Band bottom of a hexagonal array of quantum dots with space group P3̄m1

A particle in the infinite continuum has H = −∇²/(4π²) + V. The cell is spanned by two unit vectors 120° apart and a perpendicular one of length 0.8. With centres in fractional coordinates, V = −0.6 in balls of radius 0.19 centred at (1/3, 2/3, 0.2) and (2/3, 1/3, 0.8); and V = 0 elsewhere. Bound its least energy E₀.

Bounds are rounded outwards (lower ones down, upper ones up), and each term in a sum's upper bound is rounded up. Percentage widths come from the printed numbers.

The balls fill f = 2×(4π/3)×0.19³/(0.8×√3/2) ≈ 0.082939 of the cell. So ⟨V⟩ ≈ −0.0497634, its variance is σ² ≈ 0.027382, and −0.6 ≤ E₀ ≤ −0.04976. Wave vectors are listed in the reciprocal basis, so exp(2πi G·r) is periodic for integers G = (h, j, l), and |G|² = (4/3)[h² + hj + j² + 1.171875l²]. The ground state is periodic, and every wave but the constant has kinetic energy t = |G|² ≥ 4/3. Temple's bound is ⟨V⟩ − σ²/(4/3 − 0.6 − ⟨V⟩) ≥ −0.0848. Capping all those t at 4/3 lowers H to 4/3 + V minus 4/3 times the projector on the constant. So E is a lower bound if 4/3 + V − E is positive, with harmonic mean at least 4/3. At E = −0.08144 that mean is 1/(0.082939/(4/3 − 0.51856) + 0.917061/(4/3 + 0.08144)) ≈ 1.333338.

The Fourier coefficients are V(G) = V f F S, where F = 3(sin x − x cos x)/x³ at x = 2π|G| × radius, and S is the mean of exp(−2πi G·r) over the centres. Let w sum |V(G)|² over a set of equivalent G, so that by Parseval the w total σ². Off the constant, H ≥ t − 0.6, so by the Schur complement any E below 11/15 with Σ w/(t − 0.6 − E) ≤ ⟨V⟩ − E is a lower bound. Try E = −0.06003, with F and w calculated from unrounded values:

G | count | t | x | F | S | w | w/(t − 0.53997) ≤
(1, 0, 0) | 6 | 4/3 | 1.38 | 0.822 | −0.5 | 0.0025125 | 0.003167
(0, 0, 1) | 2 | 1.5625 | 1.49 | 0.794 | 0.309 | 0.000298 | 0.000292
(1, 0, 1) | 6 | 139/48 | 2.03 | 0.644 | −0.978 | 0.005890 | 0.002501
(0, 1, 1) | 6 | 139/48 | 2.03 | 0.644 | 0.669 | 0.0027564 | 0.001171
(1, 1, 0) | 6 | 4 | 2.39 | 0.535 | 1 | 0.004245 | 0.001227
(2, 0, 0) | 6 | 16/3 | 2.76 | 0.420 | −0.5 | 0.000654 | 0.000137
(1, 1, 1) | 12 | 5.5625 | 2.82 | 0.402 | 0.309 | 0.000458 | 0.000092
(0, 0, 2) | 2 | 6.25 | 2.98 | 0.350 | −0.809 | 0.000398 | 0.000070

The remaining 0.01017, or 37% of σ², has t ≥ 331/48 and adds at most 0.001601. The total, 0.010258, is under ⟨V⟩ − E ≥ 0.010266, so E₀ ≥ −0.06003, which beats −0.08144.

In real space, cut out a ball of radius 0.33 around each dot, with a free (Neumann) wall, which can only lower the energy. These don't overlap, and H ≥ 0 between them. At E = −0.12425 the radial solution sin(qr)/r has q ≈ 4.3338, no node, and u′/u ≈ −1.2470 at r = 0.19. The outer solution, with decay rate 2.214767 and no slope at the wall, has the lower value −1.2472 there. Joined, they make a positive u with Hu ≥ Eu, so E₀ ≥ −0.12425, which is no better than −0.06003.

Now keep all waves below t = Λ, and write [g] for a function's matrix in them. Schur's bound subtracts ([V²] − [V]²)/(Λ − 0.6 − E) from [V]. Capping the kinetic energy at Λ replaces [V] by [1/(Λ + V − E)]⁻¹ − Λ + E, since a positive g is at least [1/g]⁻¹. Either way, E is a lower bound if t plus that matrix has no eigenvalue below E.

waves | Λ | Ritz (upper) | Schur | capped | width/(⟨V⟩ − E₀) | time
1 | 4/3 | −0.049 | −0.084 | −0.082 | 412% | 4 ms
21 | 4 | −0.0552 | −0.0610 | −0.0606 | 67% | 8 ms
47 | 6.90 | −0.0569 | −0.0590 | −0.0589 | 25% | 10 ms
149 | 14.1 | −0.05763 | −0.05820 | −0.05819 | 7.0% | 44 ms
393 | 26.9 | −0.05771 | −0.05794 | −0.05794 | 2.9% | 0.3 s
977 | 148/3 | −0.057765 | −0.057855 | −0.057855 | 1.1% | 2.5 s

So −0.057855 ≤ E₀ ≤ −0.057765. The table's percentages take ⟨V⟩ − E₀ as 0.0080016. From 149 waves on, the width falls about as Λ^−1.5. The Ritz state has kinetic energy 0.0091, and 11% of its weight in the balls, which fill 8.3%.

Second-order perturbation theory has Σw/t ≈ 0.001884 + 0.000191 + 0.002034 + 0.000952 + 0.001061 + 0.000123 + 0.000082 + 0.000064, plus at most 0.001475. Its energy, in [−0.05763, −0.05615], is provably too high.

At other strengths:

V scaled by | ⟨V⟩ | capped, one wave | E₀ from 393 waves
−1 | 0.04976 | 0.03495 | [0.04345, 0.04361]
0.25 | −0.01244 | −0.01386 | [−0.012902, −0.012890]
1 | −0.04976 | −0.08144 | [−0.05794, −0.05771]
4 | −0.19905 | −1.27486 | [−0.4050, −0.3981]